A donor at the centre of a square quantum well

An electron between hard walls at z = 0 and 0.5 has H = ½p² − 1/r, with r measured from z = 0.25 on the axis, in effective atomic units. In the continuum, enclose E, the third level with L_z = 0 that is even about the midplane, measured from 2π².

Bounds are rounded outwards (lower ones down, upper ones up), with the costs Δ rounded down, and θ and the lowest K up. Percentages come from the printed bounds, and the one after “at most” is rounded up.

With ρ the distance in the plane, 1/r ≤ 1/ρ gives the two-dimensional level n = 5/2, E ≥ −2/25.

Subband n is sin(nπz/0.5). The next six subbands of even parity, 3, 5, 7, 9, 11 and 13, cost 8, 24, 48, 80, 120 and 168 times 2π² more than the lowest, or at least Δ = 157, 473, 947, 1579, 2368 and 3316. Hydrogen's ground state gives ⟨1/r⟩ ≤ √(2⟨K⟩) for the whole kinetic energy K. The ratio of that bound to K's excess over the threshold falls as K grows. So in the higher subbands it is greatest at their lowest K, about 178, where it's √356/157 ≤ θ = 0.13. So 0.87Δ is left after the attraction. Let V(ρ) be the elements of 1/r from the lowest subband, with V₁ the diagonal one. Keeping that subband alone, the planar well of depth V₁ bounds E from above. Completing a square with each higher subband's remaining cost gives the deeper well W = V₁ + ΣV²/(0.87Δ), which bounds it from below. The table shows three of the V. Its W sums five, unrounded, and charges the rest of the variance to the sixth Δ.
ρ | 1/ρ | V₁ | V to 3 | V to 5 | V to 7 | variance of 1/r | W | 1/ρ + 0.0001
0.02 | 50.0 | 19.3 | −10 | 6.1 | −4.1 | 170 | 20.2 | 50.0
0.04 | 25.0 | 14.1 | −5.6 | 2.5 | −1.3 | 39 | 14.3 | 25.0
0.1 | 10.0 | 8.02 | −1.6 | 0.26 | −0.087 | 2.7 | 8.04 | 10.0
0.2 | 5.00 | 4.61 | −0.39 | −0.011 | −0.010 | 0.15 | 4.61 | 5.00
0.5 | 2.00 | 1.97 | −0.035 | −0.0053 | −0.0018 | 0.0013 | 1.97 | 2.00
1 | 1.00 | 0.996 | −0.0046 | −8.2e-4 | −2.8e-4 | 2.2e-5 | 0.996 | 1.00
2 | 0.500 | 0.499 | −5.9e-4 | −1.1e-4 | −3.8e-5 | 3.6e-7 | 0.499 | 0.500
5 | 0.200 | 0.200 | −3.8e-5 | −7.0e-6 | −2.5e-6 | 1.5e-9 | 0.200 | 0.200
10 | 0.100 | 0.100 | −4.7e-6 | −8.8e-7 | −3.1e-7 | 2.3e-11 | 0.100 | 0.100
30 | 0.0333 | 0.0333 | −1.8e-7 | −3.3e-8 | −1.1e-8 | <1e-13 | 0.0333 | 0.0334
The last column is proved to exceed W, so E ≥ −0.0001 − 1²/(2·2.5²) ≥ −0.0801, which gains nothing. The mean squared separation along z is 0.25·(1/12 − 0.5/π²) ≈ 0.008168, so far out V₁ ≈ 1/ρ − 0.00408/ρ³.

Fine staircases put V₁'s level between −0.074613 and −0.074538, so E ≤ −0.074538. All the V² add up to the variance of 1/r in the lowest subband, so W's sum can stop after a few terms, with the remainder charged to the next Δ:
terms | next Δ | lower | gap/binding | seconds
0 | 157 | −0.074751 | 0.29% | 0.7
1 | 473 | −0.074708 | 0.23% | 0.7
2 | 947 | −0.074700 | 0.22% | 0.7
3 | 1579 | −0.074698 | 0.21% | 0.6
5 | 3316 | −0.074697 | 0.21% | 0.6
So one subband misses at most 0.22% of the binding energy, which is taken at the upper bound. The staircases' own error is 47% of the last gap.

The one-subband state has ⟨ρ⟩ ≈ 10.2 and ⟨V₁⟩ ≈ 0.145, and ⟨V²⟩/Δ is 0.0098/157 ≈ 6.2e-5 for 3, 0.0028/473 ≈ 5.9e-6 for 5, 0.0014/947 ≈ 1.5e-6 for 7, 8.5e-4/1579 ≈ 5.4e-7 for 9 and 5.7e-4/2368 ≈ 2.4e-7 for 11 (uncertified).

Moving the donor (at the centre only odd n couple):
its z | θ | lower | upper | gap/binding
0.25 | 0.13 | −0.074697 | −0.074538 | 0.21%
0.1875 | 0.22 | −0.074068 | −0.073816 | 0.34%
0.125 | 0.22 | −0.072261 | −0.071971 | 0.40%
0.0625 | 0.22 | −0.069899 | −0.069718 | 0.26%
0 | 0.22 | −0.067744 | −0.067640 | 0.15%
−0.125 | 0.22 | −0.0644228 | −0.0643584 | 0.10%